54 bosons on Haldane's sphere at 2l = 16 with Gaussian repulsion

N = 54 bosons share the 17 orbitals of one Landau level on a sphere, a finite shell with l = 8. That is the value 2l = (1/3) N − 2 of the Read–Rezayi ν = 3 state. With n_m the number of pairs of angular momentum 2l − m (m even), and Haldane's pseudopotentials V_m as coefficients,
H = 0.841 n₀ + 0.609 n₂ + 0.456 n₄ + 0.354 n₆ + 0.285 n₈ + 0.24 n₁₀ + 0.211 n₁₂ + 0.194 n₁₄ + 0.187 n₁₆.
These are the rounded values for exp(−r²/18) in the n = 0 Landau level, with r the chord in magnetic lengths ℓ and radius √8. There is no neutralizing background. Bound the ground-state energy E.

Bounds are rounded outwards (lower ones down, upper ones up), and the certificate's constant down. Gaps come from the printed numbers.

The 9 numbers n_m ≥ 0 sum to 1431. Spread evenly over the pair states they give 703.99, the mean energy of all 2.5×10¹⁵ states. The occupations 10 0 0 0 0 0 0 26 0 0 0 0 9 0 0 0 9 of the L_z orbitals give E ≤ 664.91. An unrestricted condensate (0.3 s) gives E ≤ 668.75. Gaps to the best upper bound are given as shares of the 39.08 gained below that mean.

Minimizing ⟨H⟩ over mean n_m, under conditions that every state obeys, bounds E from below. The rank-k density multipole has the square G_k = 54 + 2 Σ R_k(m) n_m ≥ 0, where the 6j symbol in R_k(m) = 17(−1)^m{8 8 16−m; 8 8 k} makes it a polynomial in x = (16 − m)(17 − m)/144 − 1: R₁ = x, R₂ = (144 x² + x − 48)/95.
With G₁ alone, the minimum 605.83 has n₄ ≈ 973.17 and n₆ ≈ 457.83, where R₁ ≈ 0.083, −0.236 and G₁ = 0. Dually, with rounded multipliers, every V_m ≥ 0.4293 + 0.3193 R₁, and Σ R_k n_m ≥ −27, so E ≥ 1431·0.4293 − 27·0.3193 ≥ 605.70.
With G₁ and G₂ alone, the minimum 650.75 has n₂ ≈ 576.69, n₄ ≈ 519.69 and n₁₆ ≈ 334.62, where R₂ ≈ −0.182, −0.494, 1.000 and G₁ = G₂ = 0. Dually, again with rounded multipliers, every V_m ≥ 0.4626 + 0.3479 R₁ + 0.0722 R₂, so E ≥ 1431·0.4626 − 27·0.4201 ≥ 650.63.
With G₁, …, G₃ alone, the minimum 656.45 has n₀ ≈ 92.52, n₂ ≈ 651.41, n₈ ≈ 378.56 and n₁₀ ≈ 308.50, where R₃ ≈ 0.491, −0.461, 0.447, 0.189 and G₁ = G₂ = G₃ = 0.
With G₁, …, G₄ alone, the minimum 656.67 has n₀ ≈ 157.34, n₂ ≈ 418.37, n₄ ≈ 216.64, n₈ ≈ 523.98 and n₁₆ ≈ 114.67, where R₄ ≈ 0.304, −0.285, 0.346, −0.277, 1.000 and G₁ = G₂ = G₃ = G₄ = 0.
Each row gives the bound, and the multipole that its minimum violates most, both from unrounded n_m.
conditions | E ≥ | gap | worst multipole | time
G_k, k ≤ 1 | 605.83 | 151% | G₂ = −1295 | <1 ms
G_k, k ≤ 2 | 650.75 | 36% | G₃ = −1297 | <1 ms
G_k, k ≤ 3 | 656.45 | 22% | G₄ = −732 | <1 ms
G_k, k ≤ 4 | 656.67 | 21% | G₁₁ = −394 | <1 ms
G_k, k ≤ 5 | 656.70 | 21% | G₁₁ = −102 | <1 ms
G_k, k ≤ 6 | 656.70 | 21% | G₁₁ = −102 | 1 ms
G_k, k ≤ 8 | 656.70 | 21% | G₁₁ = −101 | 2 ms
G_k, k ≤ 10 | 656.70 | 21% | G₁₁ = −101 | 2 ms
G_k, k ≤ 12 | 656.71 | 21% | all ≥ 0 | 3 ms
Onsager's choice, subtracting the potential's own multipole expansion, gives 656.31 (gap 22%).

A rounded certificate for the full linear program subtracts
0.1757 G₁ + 0.0401 G₂ + 0.0049 G₃ + 0.0004 G₄ + 0.0003 G₁₁ + 0.0003 G₁₂
from H, leaving the constant −11.971800 and pair energies ≥ 0.467200. So E ≥ 1431·0.467200 − 11.971800 ≥ 656.59. The best trial state's excess of 8.32 over that sits, by unrounded values, in G₁ (74%) and G₂ (18%), with the other 8% in smaller terms. The unrounded certificate, which isn't printed, proves the stronger 656.71.

In all, 656.71 ≤ E ≤ 664.91, with the lower bound from the unrounded certificate.

The mean n_m at each optimum, and the structure factor from all the unrounded n_m (uncertified):
m | x | spread evenly | linear program | best trial
0 | 0.89 | 308.65 | 160.02 | 220.77
2 | 0.46 | 271.24 | 406.00 | 249.79
4 | 0.08 | 233.82 | 228.12 | 335.33
6 | −0.24 | 196.41 | 27.23 | 223.41
8 | −0.50 | 159.00 | 472.67 | 120.79
10 | −0.71 | 121.59 | 0 | 100.69
12 | −0.86 | 84.18 | 0 | 96.27
14 | −0.96 | 46.76 | 129.66 | 73.37
16 | −1.00 | 9.35 | 7.31 | 10.59
G_k/54 for k = 1, …, 12, linear program: 0, 0, 0, 0, 0.08, 12.45, 1.51, 1.27, 11.80, 3.99, 0, 0.
Best trial: 0.64, 0.70, 0.78, 6.05, 3.40, 2.19, 3.14, 3.52, 4.63, 4.77, 5.49, 4.54.

Adding ⟨H⟩ ≤ 664.91 and extremizing each quantity proves that every ground state has 152.68 ≤ ⟨n₀⟩ ≤ 377.70, ⟨n₂⟩ ≤ 478.88, ⟨G₄⟩ ≤ 890.02 and G₁ ≤ 46.7. As L(L + 1) = 72 G₁, its angular momentum is L ≤ 57, out of a possible 432.